Choosing operators to bound an electron attachment energy: 4 electrons in 5 orbitals of GeS at 2.40 Å

GeS, with its nuclei 2.40 Å apart along z. We keep 4 electrons in 5 localized RHF/def2-TZVP orbitals, and freeze the other 44. Filled in the mean field: 1 = σ(Ge–S), 2 = πx(Ge–S). Empty: 3 = πx*(Ge–S), 4 = πy*(Ge–S), 5 = σ*(Ge–S).

Let a_p and b_p remove an up and a down electron from orbital p, and E_pq = a_p†a_q + b_p†b_q. Then H = Σ h_pq E_pq + ½ Σ (pq|rs) (E_pq E_rs − δ_qr E_ps) is defined by these rounded integrals, with h_pq = h_qp and (pq|rs) = (qp|rs) = (rs|pq). Any others are set to zero. That can drop small repulsion integrals. With that and the rounding, this H is only a model of the active space. Energies are in millihartree.
h11 = −1701, h22 = −1408, h33 = −1029, h44 = −1049, h55 = −1115, h15 = 175, h23 = 121
(11|11) = 480, (11|22) = 362, (11|33) = 290, (11|44) = 290, (11|55) = 381, (22|22) = 386, (22|33) = 256, (22|44) = 241, (22|55) = 310, (33|33) = 326, (33|44) = 293, (33|55) = 290, (44|44) = 326, (44|55) = 290, (55|55) = 347
(12|12) = 33, (13|13) = 9, (14|14) = 9, (15|15) = 90, (23|23) = 56, (24|24) = 6, (25|25) = 14, (34|34) = 17, (35|35) = 18, (45|45) = 18
(11|15) = −46, (11|23) = −26, (22|15) = −69, (22|23) = −68, (33|15) = 30, (33|23) = 32, (44|15) = 30, (44|23) = 24, (55|15) = −17, (55|23) = −10
(12|25) = −10, (12|35) = 17, (13|25) = 9, (13|35) = 7, (14|45) = 7, (15|23) = 55, (24|34) = 4

Let E₁ be the lowest energy of this finite-basis H for 4 electrons with total spin 0 (sector 1), and E₂ that for 5 electrons with total spin 1/2 (sector 2), in the same orbitals. To bound E₂ − E₁ we need both energies from both sides. ⟨H⟩ is linear in the moments γ_pq = ⟨E_pq⟩ and Γ(pq|rs) = ⟨E_pq E_rs⟩ − δ_qr γ_ps, the spin-free one- and two-electron reduced density matrices (RDMs). As H is real, we can take the state to be real, with γ_pq = γ_qp and Γ(pq|rs) = Γ(rs|pq) = Γ(qp|sr). Minimizing ⟨H⟩ over all values of the moments that meet a chosen set of necessary conditions is a semidefinite program, and gives a lower bound (the variational 2-RDM method, or bootstrap).

Our operators are the excitations E_pq, the triplet excitations M_pq = √6 b_p†a_q, the singlet pairs S_pq = b_q a_p + b_p a_q, the triplet pairs T_pq = √6 a_q a_p, the hole pairs S† and T†, and c_p = √2 a_p and c†. The square roots only clear fractions. Averaging a state over all directions of its spin leaves γ and Γ unchanged, so we always do so, for trial states too. Then γ and Γ determine the averages of our operators' products. Normal ordering gives
⟨E_pq†E_rs⟩ = δ_pr γ_qs + Γ(qp|rs)
⟨M_pq†M_rs⟩ = 3δ_pr γ_qs − Γ(qp|rs) − 2Γ(qs|rp)
⟨S_pq†S_rs⟩ = Γ(pr|qs) + Γ(ps|qr)
For holes, add 2δ_pq w_rs + 2δ_rs w_pq − δ_ps w_rq − δ_rq w_ps to each Γ(pq|rs), where w = δ − γ.

The N-representability conditions that we impose are:
- Sum rules, two for the number of electrons and one for the total spin: in sector 1, Σ γ_pp = 4, Σ_r Γ(pq|rr) = 3γ_pq and Σ_r Γ(pr|rq) = 0, and in sector 2, Σ γ_pp = 5, Σ_r Γ(pq|rr) = 4γ_pq and Σ Γ(pq|qp) = −4.
- Box bounds: 0 ≤ γ_pp ≤ 2, 0 ≤ Γ(pp|qq) ≤ 4, and any other γ is within ±1 and Γ within ±2.
- ⟨A†A⟩ ≥ 0 for each single operator A above.
- The square O†O has ⟨O†O⟩ ≥ 0 for every real combination O of the operators in a chosen basis, so that their moment matrix ⟨A†B⟩ is positive semidefinite. It has a block for each type of operator, and the constant 1 counts as type E. Complete blocks give the P (S, T), Q (S†, T†) and G (E, M) conditions.

This H is small enough to diagonalize, so we do that first. To make a trial state for each sector, we take the main kets of its exact lowest state, and optimize and round their amplitudes. Each trial state, which we don't normalize, gives an upper bound. In its kets, pq creates the singlet pair a_p†b_q† + a_q†b_p†, pp creates a_p†b_p†, and a lone p creates a_p†.
ψ₁ = 200|11 22⟩ − 34|11 33⟩ + 26|11 23⟩ − 17|22 55⟩ − 12|15 23⟩ + 6|15 33⟩ + 5|12 35⟩ − 4|11 55⟩ − 4|15 22⟩ + 3|33 55⟩ − 2|22 44⟩
Its energy is U₁ ≈ −4002.621, and its correlation energy, counted from its first ket, is 33. The orbitals hold 1.96, 1.89, 0.11, 0.00 and 0.04 electrons.

ψ₂ = 100|11 22 4⟩ − 11|11 33 4⟩ − 9|22 55 4⟩ − 5|15 23 4⟩ − 3|11 24 3⟩ − 3|15 22 4⟩ + 3|15 33 4⟩ − 2|11 55 4⟩ + 2|12 35 4⟩ + 2|22 45 1⟩ + 2|23 55 4⟩
Its energy is U₂ ≈ −4001.198. The orbitals hold 1.96, 1.96, 0.04, 1.00 and 0.04 electrons. We also solve each sector with complete blocks beforehand, and use those bounds and the exact energies to decide when to stop.

Each sector's gap is its U minus its lower bound, a gain is a rise of that bound, and the window on E₂ − E₁ is the sum of the two gaps. We use one basis for both sectors. We start with the operators that come nearest to annihilating ψ₁:
Block E: all but the constant, E11, E22, E31, E32, E41, E42, E51 and E52
Block M: all but M31, M32, M41, M42, M51 and M52
Block S: all but S11, S12 and S22
Block S†: all but S33†, S34†, S35†, S44†, S45† and S55†
Block T: all but T12
Block T†: all but T34†, T35† and T45†
Block c: c3, c4, c5
Block c†: c1†, c2†
The bounds are then −4598 and −4607.

At each step we look for single operators or groups of up to three that would rule out either sector's minimizer, and shortlist them by cheap estimates that use the trial states. We try each candidate by solving both sectors again, and keep the one that narrows the window most per operator. Those that we show or work through are picked afterwards: the winner, the best for each sector alone, and a sample that favours the better ones. We give each with the lowest eigenvalue that its block would have at each sector's minimizer. It can gain only where that is negative. Choices are made before rounding, and ties or very near ties are broken arbitrarily. Gains, losses and computed bounds follow from the rounded gaps, so a very small gain or loss shows as zero. Moments, matrix entries, weights and other diagnostics are each rounded from unrounded values, so they can disagree in the last digits, or show as zero when small. Numbers are computed in floating point unless they are called proved. Proved bounds are rounded outwards, and their differences come from the printed numbers. By the minimizer we mean the optimal moments, taken near their analytic centre if they aren't unique.

The dual solution is a certificate: it writes ⟨H⟩ as the bound plus nonnegative terms, such as weighted squares. A term's slack is its value in ψ, so the slacks add up to the gap and show where the bound, or ψ, falls short. In a tight certificate, an operator's square can therefore have a large weight only if the operator nearly annihilates ψ. A certificate's split into squares isn't unique, so squares that we quote in different places can come from different splits.

Step 1. The gaps are 595 and 606. We try 20 candidates, and show 7.
Sector 1. The off-diagonal moments that lower the minimizer's energy most, relative to ψ₁, are γ15 = −1 (−0.08 in ψ₁; coefficient 350 in ⟨H⟩, counting every term with this moment), γ23 = −1 (0.19 in ψ₁; coefficient 242 in ⟨H⟩), Γ(15|23) = −2 (−0.25 in ψ₁; coefficient 110 in ⟨H⟩) and Γ(15|15) = −2 (−0.16 in ψ₁; coefficient 90 in ⟨H⟩).
The minimizer in sector 1 has Γ(24|24) = −2 (0.00 in ψ₁; coefficient 6 in ⟨H⟩), Γ(23|23) = −2 (−0.31 in ψ₁; coefficient 56 in ⟨H⟩), Γ(22|22) = 2, Γ(33|33) = 0, Γ(34|34) = 0 and Γ(44|44) = 0. For O = S22 + S33 + S44,
⟨O†O⟩ = 2Γ(22|22) + 2Γ(33|33) + 2Γ(44|44) + 4Γ(23|23) + 4Γ(24|24) + 4Γ(34|34) = 4.00 + 0.00 + 0.00 − 8.00 − 8.00 + 0.00 = −12.00, against 2.5 in ψ₁.
add | eigenvalue in sector 1 | in sector 2 | gain in sector 1 | in sector 2
E31 | −2.3 | −2.2 | 56 | 51
E51 | −2.2 | −2.0 | 303 | 310
M31 | −6.9 | −6.5 | 149 | 135
M32 | −6.9 | −6.6 | 154 | 151
S11 | −5.5 | −5.2 | 201 | 190
S22 | −5.5 | −5.3 | 140 | 130
S44† | −4.0 | −5.0 | 29 | 29
We keep E51, which moves an electron from σ(Ge–S) to σ*(Ge–S). The new certificate in sector 2 has E51 in the square of E23 + 0.82 E51 + 0.82 E15 + 0.34 E33 + …, with weight 67, and its cross terms with E51 supply all of the coefficient 90 of Γ(15|15) in ⟨H⟩.

Step 2. The gaps are 292.2 and 296.2. We try 15 candidates, and show 9.
Sector 1. Slack in each block or other part of the certificate, leaving out any that rounds to zero: box bounds 209, E 69, M 7, S 4, S† 3.
Sector 1. Terms with most slack, taking at most one from each block: 56(2 + Γ(23|23)) has 94; the square of E23 + 0.9 E51 + 0.76 E15 + 0.58 E33 + … with weight 61 has 67.
The minimizer in sector 2 has Γ(15|23) = −1.48 (−0.23 in ψ₂; coefficient 110 in ⟨H⟩), Γ(23|23) = −2 (−0.22 in ψ₂; coefficient 56 in ⟨H⟩), γ22 = 1.26, γ33 = 1.08, γ55 = 0.05, Γ(15|32) = 0.08, Γ(15|51) = 0.01 and Γ(23|32) = 0.22. For O = E15 + E32 + 0.7 E23,
⟨O†O⟩ = [γ55 + Γ(15|51)] + [γ22 + Γ(23|32)] + 0.49[γ33 + Γ(23|32)] + 2Γ(15|23) + 1.4Γ(15|32) + 1.4Γ(23|23) = 0.06 + 1.48 + 0.64 − 2.96 + 0.11 − 2.80 = −3.47, against 1.4 in ψ₂.
add | eigenvalue 1 | eigenvalue 2 | gain 1 | gain 2
E31 | −2.5 | −2.4 | 54.1 | 51.3
E32 | −2.0 | −1.7 | 151.5 | 152.2
M32 | −8.2 | −7.4 | 139.8 | 140.3
M42 | −5.1 | −4.4 | 12.0 | 9.2
S12 | −3.3 | −2.9 | 64.9 | 58.0
S22 | −6.7 | −6.2 | 132.8 | 124.3
S33† | −5.5 | −5.6 | 110.9 | 117.8
S35† | −3.3 | −3.0 | 65.2 | 60.9
S44† | −3.9 | −4.9 | 29.4 | 29.7
We keep E32, which moves an electron from πx(Ge–S) to πx*(Ge–S).

Step 3. The gaps are 140.7 and 144.0. We try 17 candidates, and show 9.
Sector 1. Slack by part: box bounds 112, E 23, M 3, S 2, S† 1.
Sector 1. Off the diagonal, the energy is lowered most by Γ(22|23) = 0.89 (0.24 in ψ₁; coefficient −136 in ⟨H⟩), Γ(11|23) = 1.47 (0.39 in ψ₁; coefficient −52 in ⟨H⟩) and Γ(15|22) = 0.30 (−0.10 in ψ₁; coefficient −138 in ⟨H⟩).
Sector 2. Terms with most slack: 18(2 + Γ(13|25)) has 37; 14(2 + Γ(25|25)) has 27.
The minimizer in sector 2 has Γ(13|25) = −2 (0.06 in ψ₂; coefficient 18 in ⟨H⟩), γ22 = 1.74, γ33 = 0.26, Γ(13|31) = −0.23 and Γ(25|52) = −0.03. For O = E13 + 0.7 E52,
⟨O†O⟩ = [γ33 + Γ(13|31)] + 0.49[γ22 + Γ(25|52)] + 1.4Γ(13|25) = 0.03 + 0.84 − 2.80 = −1.93, against 1.0 in ψ₂.
add | eigenvalue 1 | eigenvalue 2 | gain 1 | gain 2
E52 | −2.2 | −2.1 | 64.2 | 59.1
M32 | −4.1 | −3.1 | 52.2 | 46.7
M41 | −3.8 | −4.6 | 17.7 | 16.0
M42 | −4.3 | −4.8 | 11.9 | 10.7
M51 | −2.3 | −2.3 | 37.6 | 37.8
M52 | −4.8 | −4.2 | 58.7 | 51.3
S22 | −4.9 | −4.6 | 54.0 | 44.3
S35† | −1.7 | −1.4 | 36.2 | 36.0
S55† | −2.5 | −2.6 | 30.5 | 34.9
We keep E52, which moves an electron from πx(Ge–S) to σ*(Ge–S).

Step 4. The gaps are 76.5 and 84.9. We try 15 candidates, and show 6.
The minimizer in sector 2 has Γ(14|14) = −2 (0.00 in ψ₂; coefficient 9 in ⟨H⟩), γ11 = 1.90, γ44 = 0.96, Γ(11|11) = 1.82 and Γ(44|44) = 0.00. For O = S11† + S44†,
⟨O†O⟩ = [4 − 4γ11 + 2Γ(11|11)] + [4 − 4γ44 + 2Γ(44|44)] + 4Γ(14|14) = 0.04 + 0.16 − 8.00 = −7.80, against 0.03 in ψ₂.
add | eigenvalue 1 | eigenvalue 2 | gain 1 | gain 2
E11 | −0.53 | −0.20 | 9.2 | 14.1
E22 | −0.56 | −0.24 | 9.3 | 13.4
E41 | −1.3 | −1.6 | 17.4 | 15.3
M31 | −4.2 | −4.0 | 18.0 | 17.8
S11 | −4.1 | −4.2 | 38.8 | 38.4
S44† | −4.0 | −5.5 | 29.4 | 29.8
We keep S11, which takes a singlet pair from σ(Ge–S). To see why S55 and S11 go together, note that S55|22 55⟩ = S11|11 22⟩. These kets have amplitudes −17 and 200 in ψ₁, so they cancel in S55 + 0.085 S11. Its square averages to 0.0024 in ψ₁, against 0.029 for S55 alone. The new certificate in sector 1 has S11 in the square of S55 + 0.33 S33 + 0.33 S44 + 0.14 S11 + …, with weight 50, and its cross terms with S11 supply all of the coefficient 9 of Γ(13|13) in ⟨H⟩.

Step 5. The gaps are 37.7 and 46.5. We try 16 candidates, and show 7.
Sector 1. Terms with most slack: the square of E23 + 0.93 E15 + 0.67 E32 + 0.49 E55 + … with weight 39 has 15; 6.0(2 + Γ(24|24)) has 12.
The minimizer in sector 2 has Γ(24|24) = −2 (0.00 in ψ₂; coefficient 6 in ⟨H⟩), Γ(22|22) = 1.57 and Γ(44|44) = 0.01. For O = S44 + 0.7 S22,
⟨O†O⟩ = 2Γ(44|44) + 0.98Γ(22|22) + 2.8Γ(24|24) = 0.02 + 1.54 − 5.60 = −4.04, against 1.9 in ψ₂.
add | eigenvalue 1 | eigenvalue 2 | gain 1 | gain 2
E22 | −0.70 | −0.24 | 11.0 | 14.2
E42 | −1.4 | −1.5 | 11.7 | 9.8
M51 | −0.025 | −0.22 | 0.4 | 2.8
M52 | −0.13 | −0.091 | 1.3 | 1.3
S12 | −0.092 | −0.10 | 2.1 | 0.8
S22 | −3.4 | −3.0 | 26.3 | 18.0
S55† | −0.040 | −0.14 | 0.6 | 5.7
We keep S22, which takes a singlet pair from πx(Ge–S). Note that S33|11 33⟩ = S22|11 22⟩. These kets have amplitudes −34 and 200 in ψ₁, so they cancel in S33 + 0.17 S22. Its square averages to 0.0052 in ψ₁, against 0.11 for S33 alone. The new certificate in sector 1 has S22 in the square of S33 + 0.28 S55 − 0.27 S23 + 0.24 S22 + …, with weight 36, and its cross terms with S22 supply 34 of the coefficient 56 of Γ(23|23) in ⟨H⟩.

Step 6. The gaps are 11.35 and 28.54. We try 17 candidates, and show 8.
Sector 1. Terms with most slack: the square of E15 + 0.24 E33 + 0.23 E23 + 0.23 E44 + … with weight 219 has 3.2; the square of S23 − 0.52 S33 − 0.38 S55 − 0.32 S44 + … with weight 17 has 1.2.
The minimizer in sector 2 has Γ(45|54) = −0.082 (−0.02 in ψ₂; coefficient 18 in ⟨H⟩), Γ(14|45) = −0.10 (0.01 in ψ₂; coefficient 14 in ⟨H⟩), γ11 = 1.92, γ15 = −0.05, γ55 = 0.083 and Γ(14|41) = −0.89. For O = E45 + 0.1 E41,
⟨O†O⟩ = [γ55 + Γ(45|54)] + 0.01[γ11 + Γ(14|41)] + 0.2[γ15 + Γ(14|45)] = 0.001 + 0.010 − 0.030 = −0.019, against 0.017 in ψ₂.
add | eigenvalue 1 | eigenvalue 2 | gain 1 | gain 2
1 | −0.12 | −0.11 | 3.88 | 12.44
E11 | −0.14 | −0.19 | 3.83 | 12.30
E22 | −0.15 | −0.17 | 3.92 | 11.74
E41 | −0.00062 | −0.035 | 0.01 | 0.46
M32 | −0.11 | −0.54 | 1.80 | 7.56
M51 | −0.080 | −0.24 | 1.78 | 3.97
S44† | −0.0024 | −0.090 | 0.06 | 0.24
T35† | 0 | −0.017 | 0.00 | 0.47
We keep the constant.

Step 7. The gaps are 7.47 and 16.10. We try 17 candidates, and show 7.
Sector 1. Slack by part: E 4.4, M 0.8, S 1.4, S† 0.8, T 0.1.
Sector 1. Terms with most slack: the square of E15 + 0.4 E23 + 0.35 E44 + 0.27 E33 + … with weight 190 has 1.8; the square of S35 + 0.34 S13 + 0.13 S25 with weight 67 has 0.8.
Sector 2. Slack by part: E 7.7, M 1.1, S 3.7, S† 2.8, T 0.2, T† 0.6.
Sector 2. Terms with most slack: the square of E13 + 0.39 E25 − 0.27 E12 − 0.21 E35 + … with weight 56 has 3.5; the square of S33 + 0.89 S55 + 0.79 S44 + 0.52 S15 + … with weight 12 has 1.8.
Sector 2. Off the diagonal, the energy is lowered most by Γ(23|23) = −0.38 (−0.22 in ψ₂; coefficient 56 in ⟨H⟩), Γ(15|15) = −0.25 (−0.17 in ψ₂; coefficient 90 in ⟨H⟩) and Γ(13|25) = −0.27 (0.06 in ψ₂; coefficient 18 in ⟨H⟩).
The minimizer in sector 2 has Γ(13|25) = −0.27 (0.06 in ψ₂; coefficient 18 in ⟨H⟩), Γ(11|22) = 3.76, Γ(12|21) = −1.89, Γ(15|23) = −0.27, Γ(33|55) = 0.01 and Γ(35|53) = −0.01. For O = S35 + 0.3 S12,
⟨O†O⟩ = [Γ(33|55) + Γ(35|53)] + 0.09[Γ(11|22) + Γ(12|21)] + 0.6[Γ(13|25) + Γ(15|23)] = 0.000 + 0.168 − 0.324 = −0.156, against 0.088 in ψ₂.
add | eigenvalue 1 | eigenvalue 2 | gain 1 | gain 2
E22 | −0.0032 | −0.0027 | 0.31 | 0.67
E31 | −0.020 | −0.038 | 0.84 | 0.77
M32 | −0.10 | −0.30 | 1.59 | 5.10
M32, M51 | −0.24 | −0.48 | 3.93 | 7.91
S12 | −0.11 | −0.14 | 3.96 | 4.17
S55† | −0.046 | −0.066 | 1.86 | 2.14
T12 | −0.0046 | 0 | 0.04 | 0.00
We keep S12, which takes a singlet pair from σ(Ge–S) and πx(Ge–S). Note that S35|15 23 4⟩ = S12|11 22 4⟩ and S35|12 35 4⟩ = −2 S12|11 22 4⟩. In ψ₂, |15 23 4⟩, |12 35 4⟩ and |11 22 4⟩ have amplitudes −5, 2 and 100, so they cancel in S35 + 0.09 S12. Its square averages to 0.0025 in ψ₂, against 0.018 for S35 alone. The new certificate in sector 2 has S12 in the square of S35 + 0.25 S25 + 0.18 S13 + 0.15 S12, with weight 50, and its cross terms with S12 supply 15 of the coefficient 18 of Γ(13|25) in ⟨H⟩.

Step 8. The gaps are 3.51 and 11.93. We try 18 candidates, and show 6.
Sector 2. Terms with most slack: the square of E15 + 0.7 E23 + 0.58 E44 + 0.56 E33 + … with weight 105 has 2.4; the square of S33 + 0.98 S55 + 0.68 S44 + 0.61 S15 + … with weight 15 has 1.9.
The minimizer in sector 2 has Γ(22|22) = 1.869 (1.94 in ψ₂), Γ(23|23) = −0.39 (−0.22 in ψ₂; coefficient 56 in ⟨H⟩), γ22 = 1.924, γ33 = 0.17 and Γ(33|33) = 0.09. For O = S22† + 0.2 S33†,
⟨O†O⟩ = [4 − 4γ22 + 2Γ(22|22)] + 0.04[4 − 4γ33 + 2Γ(33|33)] + 0.8Γ(23|23) = 0.042 + 0.140 − 0.312 = −0.130, against 0.038 in ψ₂.
add | eigenvalue 1 | eigenvalue 2 | gain 1 | gain 2
E11, E22 | −0.017 | −0.024 | 0.63 | 0.61
M31 | −0.0091 | −0.027 | 0.05 | 0.23
S33† | −0.034 | −0.14 | 0.37 | 2.95
S33†, S44†, S55† | −0.065 | −0.23 | 1.42 | 5.56
S44† | −0.0013 | −0.13 | 0.01 | 0.36
S55† | −0.031 | −0.060 | 0.92 | 1.91
We keep S33†, which puts a singlet pair into πx*(Ge–S). Note that S22†|11 33 4⟩ = S33†|11 22 4⟩. These kets have amplitudes −11 and 100 in ψ₂, so they cancel in S22† + 0.11 S33†. Its square averages to 0.0070 in ψ₂, against 0.055 for S22† alone. The new certificate in sector 2 has S33† in the square of S22† − 0.48 S23† + 0.25 S11† + 0.12 S33† + …, with weight 33, and its cross terms with S33† supply 17 of the coefficient 56 of Γ(23|23) in ⟨H⟩.

Step 9. The gaps are 3.14 and 8.98. We try 16 candidates, and show 8.
Sector 1. Slack by part: single operators 0.01, E 1.25, M 0.52, S 0.70, S† 0.58, T 0.08.
Sector 1. Terms with most slack: the square of E15 + 0.49 E23 + 0.4 E33 + 0.37 E44 + … with weight 169 has 0.8; the square of S11† + 0.79 S22† + 0.48 S15† − 0.14 S23† + … with weight 11 has 0.5.
Sector 2. Slack by part: E 3.1, M 1.0, S 3.0, S† 1.8, T† 0.1.
Sector 2. Off the diagonal, the energy is lowered most by γ15 = −0.103 (−0.084 in ψ₂; coefficient 350 in ⟨H⟩), Γ(22|23) = 0.08 (0.03 in ψ₂; coefficient −136 in ⟨H⟩) and Γ(15|23) = −0.28 (−0.23 in ψ₂; coefficient 110 in ⟨H⟩).
The minimizer in sector 2 has Γ(11|22) = 3.79 (3.86 in ψ₂) and Γ(13|25) = −0.03 (0.06 in ψ₂; coefficient 18 in ⟨H⟩). For A = S12† and B = S35†,
⟨A†A⟩ = 2 − γ11 − γ22 + Γ(11|22) + Γ(12|21) = 0.003
⟨A†B⟩ = Γ(13|25) + Γ(15|23) = −0.31, ⟨B†B⟩ = 2 − γ33 − γ55 + Γ(33|55) + Γ(35|53) = 1.88
So O = A + 0.2B has ⟨O†O⟩ = −0.046, against 0.026 in ψ₂.
add | eigenvalue 1 | eigenvalue 2 | gain 1 | gain 2
E22 | −0.0046 | −0.0029 | 0.62 | 0.73
M31 | −0.00068 | −0.026 | 0.01 | 0.22
M32 | −0.0016 | −0.035 | 0.00 | 0.20
M41 | −0.0035 | −0.038 | 0.06 | 0.07
M51 | −0.033 | −0.046 | 0.69 | 0.98
S35† | −0.00019 | −0.049 | 0.00 | 1.14
S55† | −0.033 | −0.057 | 0.95 | 1.98
T35† | 0.0005 | −0.0049 | 0.00 | 0.02
We keep S55†, which puts a singlet pair into σ*(Ge–S). Note that S11†|22 55 4⟩ = S55†|11 22 4⟩. These kets have amplitudes −9 and 100 in ψ₂, so they cancel in S11† + 0.09 S55†. Its square averages to 0.0039 in ψ₂, against 0.034 for S11† alone. The new certificate in sector 2 has S55† in the square of S11† + 0.34 S22† − 0.13 S23† + 0.11 S55† + …, with weight 43, and its cross terms with S55† supply 18 of the coefficient 90 of Γ(15|15) in ⟨H⟩.

Step 10. The gaps are 2.188 and 7.00. We try 15 candidates, and show 7.
The minimizer in sector 2 has Γ(14|14) = −0.15 (0.00 in ψ₂; coefficient 9 in ⟨H⟩), γ11 = 1.95, γ44 = 0.96, Γ(11|11) = 1.92 and Γ(44|44) = 0.02. For O = S11† + 0.8 S44†,
⟨O†O⟩ = [4 − 4γ11 + 2Γ(11|11)] + 0.64[4 − 4γ44 + 2Γ(44|44)] + 3.2Γ(14|14) = 0.04 + 0.13 − 0.48 = −0.31, against 0.034 in ψ₂.
add | eigenvalue 1 | eigenvalue 2 | gain 1 | gain 2
E41 | −0.0014 | −0.027 | 0.047 | 0.28
M32 | −0.000040 | −0.036 | 0.000 | 0.20
M41 | −0.0022 | −0.042 | 0.008 | 0.06
M51 | −0.024 | −0.022 | 0.326 | 0.46
S35† | −0.0029 | −0.051 | 0.057 | 1.78
S44† | −0.0034 | −0.26 | 0.094 | 0.63
T35† | 0 | −0.0075 | 0.000 | 0.05
We keep S35†, which puts a singlet pair into πx*(Ge–S) and σ*(Ge–S).

Step 11. The gaps are 2.131 and 5.22. We try 15 candidates, and show 7.
Sector 2. Slack by part: E 2.0, M 0.4, S 2.4, S† 0.2, T 0.1, T† 0.1.
The minimizer in sector 2 has Γ(14|14) = −0.15 (0.00 in ψ₂; coefficient 9 in ⟨H⟩), γ11 = 1.96, γ44 = 0.98, Γ(11|11) = 1.93 and Γ(44|44) = 0.02. For O = S11† + 0.9 S44†,
⟨O†O⟩ = [4 − 4γ11 + 2Γ(11|11)] + 0.81[4 − 4γ44 + 2Γ(44|44)] + 3.6Γ(14|14) = 0.02 + 0.10 − 0.54 = −0.42, against 0.034 in ψ₂.
add | eigenvalue 1 | eigenvalue 2 | gain 1 | gain 2
E11 | −0.0025 | −0.0045 | 0.254 | 0.13
E22 | −0.0023 | −0.0018 | 0.254 | 0.13
E41 | −0.0017 | −0.036 | 0.061 | 0.39
M51 | −0.024 | −0.026 | 0.320 | 0.47
M52 | −0.0081 | −0.0092 | 0.043 | 0.01
S44† | −0.0041 | −0.31 | 0.172 | 0.67
T35† | 0 | −0.0037 | 0.000 | 0.00
We keep S44†, which puts a singlet pair into πy*(Ge–S).

Step 12. The gaps are 1.959 and 4.55. We try 11 candidates, and show 8.
Sector 1. Slack by part: single operators 0.03, E 1.01, M 0.04, S 0.27, S† 0.49, T 0.11, T† 0.01.
Sector 1. Terms with most slack: the square of E15 + 0.53 E23 + 0.39 E33 + 0.34 E44 + … with weight 160 has 0.6; the square of S12† − 0.49 S13† − 0.16 S25† + 0.12 S35† with weight 34 has 0.19; the square of S25 − 0.28 S13 + 0.12 S35 + 0.07 S12 with weight 15 has 0.18.
Sector 2. Terms with most slack: the square of E15 + 0.62 E23 + 0.45 E33 + 0.42 E44 + … with weight 130 has 0.9; the square of S45 + 0.21 S14 with weight 25 has 0.8; the square of M11 + 0.89 M55 + 0.6 M22 − 0.47 M15 + … with weight 18 has 0.40.
The minimizer in sector 2 has Γ(14|45) = −0.10 (0.01 in ψ₂; coefficient 14 in ⟨H⟩). For A = M15, B = M55, C = M44 and D = M51,
⟨A†A⟩ = 3γ55 − 2Γ(11|55) − Γ(15|51) = 0.067
⟨A†B⟩ = −3Γ(15|55) = −0.004, ⟨B†B⟩ = 3γ55 − 3Γ(55|55) = 0.06
⟨A†C⟩ = −2Γ(14|45) − Γ(15|44) = 0.299, ⟨B†C⟩ = −Γ(44|55) − 2Γ(45|54) = −0.03, ⟨C†C⟩ = 3γ44 − 3Γ(44|44) = 2.94
⟨A†D⟩ = −3Γ(15|15) = 0.561, ⟨B†D⟩ = 3γ15 − 3Γ(15|55) = −0.30, ⟨C†D⟩ = −2Γ(14|45) − Γ(15|44) = 0.30, ⟨D†D⟩ = 3γ11 − 2Γ(11|55) − Γ(15|51) = 5.80
So O = A − 0.4B − 0.1C − 0.1D has ⟨O†O⟩ = −0.025, against 0.023 in ψ₂.
add | eigenvalue 1 | eigenvalue 2 | gain 1 | gain 2
E11 | −0.0017 | −0.0077 | 0.127 | 0.24
E11, E22 | −0.0050 | −0.0094 | 0.127 | 0.24
E31 | −0.0036 | −0.0069 | 0.088 | 0.14
E41 | −0.00057 | −0.010 | 0.018 | 0.03
M41 | −0.0012 | 0 | 0.012 | 0.00
M51 | −0.021 | −0.026 | 0.279 | 0.50
M52 | −0.0040 | −0.0021 | 0.018 | 0.00
T35† | 0 | −0.011 | 0.000 | 0.06
We keep M51, which moves an electron from σ(Ge–S) to σ*(Ge–S) and flips its spin. The new certificate in sector 2 has M51 in the square of M15 − 0.66 M55 − 0.23 M11 − 0.11 M51 + …, with weight 21, and its cross terms with M51 supply 14 of the coefficient 90 of Γ(15|15) in ⟨H⟩.

Step 13. The gaps are 1.680 and 4.05. We try 11 candidates, and show 9.
The minimizer in sector 2 has Γ(14|45) = −0.06 (0.01 in ψ₂; coefficient 14 in ⟨H⟩) and Γ(45|54) = −0.025 (−0.016 in ψ₂; coefficient 18 in ⟨H⟩). For A = E45 and B = E41,
⟨A†A⟩ = γ55 + Γ(45|54) = 0.0195
⟨A†B⟩ = γ15 + Γ(14|45) = −0.161, ⟨B†B⟩ = γ11 + Γ(14|41) = 0.99
So O = A + 0.2B has ⟨O†O⟩ = −0.0053, against 0.031 in ψ₂.
add | eigenvalue 1 | eigenvalue 2 | gain 1 | gain 2
E11 | −0.0018 | −0.011 | 0.122 | 0.55
E11, E22 | −0.0065 | −0.014 | 0.122 | 0.55
E22 | −0.0016 | −0.0023 | 0.122 | 0.55
E31 | −0.0032 | −0.0070 | 0.086 | 0.17
E41 | −0.00067 | −0.0068 | 0.027 | 0.01
E42 | 0 | −0.000009 | 0.000 | 0.00
M32 | −0.021 | −0.036 | 0.244 | 0.36
M41 | −0.0019 | 0 | 0.019 | 0.00
M52 | −0.0068 | −0.019 | 0.022 | 0.02
We keep E11, which counts the electrons in σ(Ge–S). The sum E11 + E55 counts the electrons in σ(Ge–S) and σ*(Ge–S) together, and that number fluctuates much less than its parts: its variance is 0.0015 in ψ₂, against 0.053 for E11 alone. The new certificate in sector 2 has E11 in the square of E11 + 0.95 E55 − 0.38 E15 − 0.08 E51 − 1.66 + …, with weight 42, and its cross terms with E11 supply −38 of the coefficient −92 of Γ(11|15) in ⟨H⟩.

Step 14. The gaps are 1.558 and 3.50. We try 8 candidates, and show 5.
The minimizer in sector 2 has Γ(22|33) = 0.05 (0.02 in ψ₂) and Γ(24|43) = −0.20 (−0.06 in ψ₂; coefficient 8 in ⟨H⟩). For A = M23, B = M33, C = M32 and D = M44,
⟨A†A⟩ = 3γ33 − 2Γ(22|33) − Γ(23|32) = 0.106
⟨A†B⟩ = −3Γ(23|33) = 0.062, ⟨B†B⟩ = 3γ33 − 3Γ(33|33) = 0.11
⟨A†C⟩ = −3Γ(23|23) = 0.727, ⟨B†C⟩ = 3γ23 − 3Γ(23|33) = 0.23, ⟨C†C⟩ = 3γ22 − 2Γ(22|33) − Γ(23|32) = 5.72
⟨A†D⟩ = −Γ(23|44) − 2Γ(24|43) = 0.334, ⟨B†D⟩ = −Γ(33|44) − 2Γ(34|43) = 0.01, ⟨C†D⟩ = −Γ(23|44) − 2Γ(24|43) = 0.33, ⟨D†D⟩ = 3γ44 − 3Γ(44|44) = 2.95
So O = A − 0.3B − 0.1C − 0.1D has ⟨O†O⟩ = −0.026, against 0.019 in ψ₂.
add | eigenvalue 1 | eigenvalue 2 | gain 1 | gain 2
E31 | −0.0021 | −0.0068 | 0.048 | 0.19
E41 | −0.00058 | −0.00065 | 0.018 | 0.01
M31 | −0.0040 | −0.0010 | 0.006 | 0.00
M32 | −0.024 | −0.039 | 0.333 | 0.53
T35† | 0.0005 | −0.012 | 0.000 | 0.08
We keep M32, which moves an electron from πx(Ge–S) to πx*(Ge–S) and flips its spin.

With 14 operators added, the gaps are 1.225 and 2.972. We stop here, because little is left to gain in this way. Complete blocks would leave 1.186 and 2.443.

The sum-of-squares certificate for the conditions that we chose, rounded to rational numbers and verified in exact arithmetic, proves E₁ ≥ −4003.846. These are some of its main squares:
weight | operator | slack
218 | E15 + 0.33 E33 + 0.27 E23 − 0.41 + … | 0.46
51 | E12 + 0.61 E53 + 0.36 E13 − 0.11 E52 + … | 0.10
42 | E23 + 0.34 E33 + 0.18 E55 + 0.16 E32 + … | 0.24
26 | M23 + 0.4 M22 + 0.32 M15 + 0.21 M11 + … | 0.04
Since E15 puts an electron into the nearly full σ(Ge–S), it nearly annihilates ψ₁, and its square averages to only 0.057 there.

The sum-of-squares certificate for the conditions that we chose, rounded to rational numbers and verified in exact arithmetic, proves E₂ ≥ −4004.171. These are some of its main squares:
weight | operator | slack
219 | E15 + 0.31 E33 + 0.31 E44 + 0.23 E23 + … | 0.51
55 | E11 + 0.95 E55 − 0.15 E23 − 2.02 + … | 0.12
54 | E23 + 0.27 E55 + 0.14 E51 − 0.14 + … | 0.23
43 | M15 − 0.57 M55 − 0.3 M11 − 0.1 M51 + … | 0.26

With the trial states, we have proved −4003.846 ≤ E₁ ≤ −4002.621 and −4004.171 ≤ E₂ ≤ −4001.197, and so −1.550 ≤ E₂ − E₁ ≤ 2.649. That doesn't decide which is lower. This holds for this rounded H, and is not a bound for the real molecule. Our earlier diagonalization gave E₂ − E₁ ≈ 1.263.